Casimir bounds for a Heisenberg magnet on an infinite decorated chain of four sites per cell

Site i has spin sᵢ and spin vector Sᵢ (ħ = 1). H is the sum of h over all shifts of the site numbers by multiples of 4. Enclose the ground-state energy per cell, e₀, for
  (a) h = 2S₁·S₃ + 2S₁·S₆ + 2S₂·S₃ + 2S₂·S₅ + 3S₃·S₄, with all spins 3/2
  (b) h = S₁·S₃ + S₁·S₆ + S₂·S₃ + S₂·S₅ + S₃·S₄, with all spins 1
  (c) h = 4S₁·S₃ + 3S₁·S₆ + 4S₂·S₃ + 3S₂·S₅ + S₃·S₄, with spin 2 on sites 1, 2 and 4; 1 on site 3
  (d) h = −S₁·S₃ + 3S₁·S₆ − S₂·S₃ + S₂·S₅ − S₃·S₄, with spin 1/2 on sites 1, 2 and 3; 3/2 on site 4

Bounds are rounded outwards (lower ones down, upper ones up). Percentages come from the rounded numbers as printed.

(a) Giving each term its own lowest eigenvalue, e₀ ≥ −165/4. Larger blocks can do better, and the addition of angular momenta solves some of them. Translates of a term count as the same term.

If the spins of two groups of sites add up to p ≥ q, the scalar product of their spin vectors is at least −q(p + 1). Allowing stars (a site with some of its neighbours), write h as the sum of the left sides in
  2S₃·S₄ ≥ −2·(3/2)·(5/2) = −15/2
  S₅·(S₂ + S₇ + S₁₀) ≥ −(3/2)·(11/2) = −33/4
  S₆·(S₁ + S₇ + S₉) ≥ −33/4
  S₃·(S₁ + S₂ + S₄) ≥ −33/4
The shared terms add up: 2 + 1 = 3 for S₃·S₄; 1 + 1 = 2 for S₂·S₅, S₁·S₃, S₁·S₆, S₂·S₃. So e₀ ≥ −129/4 = −32.25.

For an upper bound, take the state, repeated every eight sites, with
  S₁ + S₂ + S₄ (spin 9/2) and S₃ coupled to spin 3 up, with scalar product −33/4 and ⟨S₁ᶻ⟩ = ⟨S₂ᶻ⟩ = ⟨S₄ᶻ⟩ = 11/8, ⟨S₃ᶻ⟩ = −9/8
  S₅ + S₆ + S₈ (spin 9/2) and S₇ coupled to spin 3 down, with scalar product −33/4 and ⟨S₅ᶻ⟩ = ⟨S₆ᶻ⟩ = ⟨S₈ᶻ⟩ = −11/8, ⟨S₇ᶻ⟩ = 9/8
In a group of sites at its largest spin p, Sᵢ acts as sᵢ/p times the group's spin, and an inner bond gives sᵢsⱼ. The moments follow from a rule: if spins p and q are coupled to total spin S with Sᶻ = S, the first has the mean z component [S(S+1) + p(p+1) − q(q+1)]/(2S + 2). A bond between separate factors of the state gives ⟨Sᵢᶻ⟩⟨Sⱼᶻ⟩. Two cells give e₀ ≤ [2·(−11/4) + 2·(11/8)·(−11/8) + 2·(−11/4) + 2·(11/8)·(−11/8) + 3·(−11/4) + 2·(−11/4) + 2·(−11/8)·(11/8) + 2·(−11/4) + 2·(−11/8)·(11/8) + 3·(−11/4)]/2 = −429/16 = −26.8125.

Hence −32.25 ≤ e₀ ≤ −26.8125, a gap of 20% of the trial energy's depth below the spectrum's mean (at 0).

(b) Term by term, e₀ ≥ −10.

Allowing stars, write h as the sum of the left sides in
  (1/2)S₃·S₄ ≥ −(1/2)·1·2 = −1
  (1/2)S₅·(S₂ + S₇ + S₁₀) ≥ −(1/2)·1·4 = −2
  (1/2)S₆·(S₁ + S₇ + S₉) ≥ −2
  (1/2)S₃·(S₁ + S₂ + S₄) ≥ −2
Here 1/2 + 1/2 = 1 for S₃·S₄, S₂·S₅, S₁·S₃, S₁·S₆, S₂·S₃. So e₀ ≥ −7.

For an upper bound, take the state, repeated every eight sites, with
  S₁ + S₂ + S₄ (spin 3) and S₃ coupled to spin 2 down, with scalar product −4 and ⟨S₁ᶻ⟩ = ⟨S₂ᶻ⟩ = ⟨S₄ᶻ⟩ = −8/9, ⟨S₃ᶻ⟩ = 2/3
  S₇ and S₅ + S₆ + S₈ (spin 3) coupled to spin 2 up, with scalar product −4 and ⟨S₅ᶻ⟩ = ⟨S₆ᶻ⟩ = ⟨S₈ᶻ⟩ = 8/9, ⟨S₇ᶻ⟩ = −2/3
Two cells give e₀ ≤ [−4/3 + (−8/9)·(8/9) − 4/3 + (−8/9)·(8/9) − 4/3 − 4/3 + (8/9)·(−8/9) − 4/3 + (8/9)·(−8/9) − 4/3]/2 = −452/81 ≤ −5.5802.

Hence −7 ≤ e₀ ≤ −5.5802, a gap of 25% of the trial energy's depth below the spectrum's mean (at 0).

(c) Term by term, e₀ ≥ −63.

Allowing stars, write h as the sum of the left sides in
  (3/2)S₅·(S₂ + S₇ + S₁₀) ≥ −(3/2)·2·6 = −18
  (3/2)S₆·(S₁ + S₇ + S₉) ≥ −18
  (3/2)S₃·(S₁ + S₂) ≥ −(3/2)·1·5 = −15/2
  S₃·(S₁ + S₂ + S₄) ≥ −1·7 = −7
Here 3/2 + 3/2 = 3 for S₂·S₅, S₁·S₆; 3/2 + 3/2 + 1 = 4 for S₁·S₃, S₂·S₃. So e₀ ≥ −101/2 = −50.5.

For an upper bound, take the state, repeated every eight sites, with
  S₁ᶻ = S₂ᶻ = S₄ᶻ = −2, S₃ᶻ = 1, S₅ᶻ = S₆ᶻ = S₈ᶻ = 2, S₇ᶻ = −1
Two cells give e₀ ≤ [4·(−2) + 3·(−2)·2 + 4·(−2) + 3·(−2)·2 − 2 + 4·2·(−1) + 3·2·(−2) + 4·2·(−1) + 3·2·(−2) + (−1)·2]/2 = −42.

Hence −50.5 ≤ e₀ ≤ −42, a gap of 20% of the trial energy's depth below the spectrum's mean (at 0).

(d) Term by term, e₀ ≥ −17/4.

Allowing stars, write h as the sum of the left sides in
  −S₁·S₃ ≥ −1/4
  −S₂·S₃ ≥ −1/4
  −S₃·S₄ ≥ −3/4
  2S₁·S₆ ≥ −2·(1/2)·(3/2) = −3/2
  S₅·(S₂ + S₁₀) ≥ −(1/2)·2 = −1
Here 2 + 1 = 3 for S₁·S₆. So e₀ ≥ −15/4 = −3.75.

For an upper bound, take the state, repeated every four sites, with
  the singlet S₁·S₆ = −3/4
  S₃ᶻ = 1/2, S₄ᶻ = 3/2
This gives ⟨h⟩ = 3·(−3/4) − (1/2)·(3/2) = −3.

Hence −3.75 ≤ e₀ ≤ −3, a gap of 25% of the trial energy's depth below the spectrum's mean (at 0).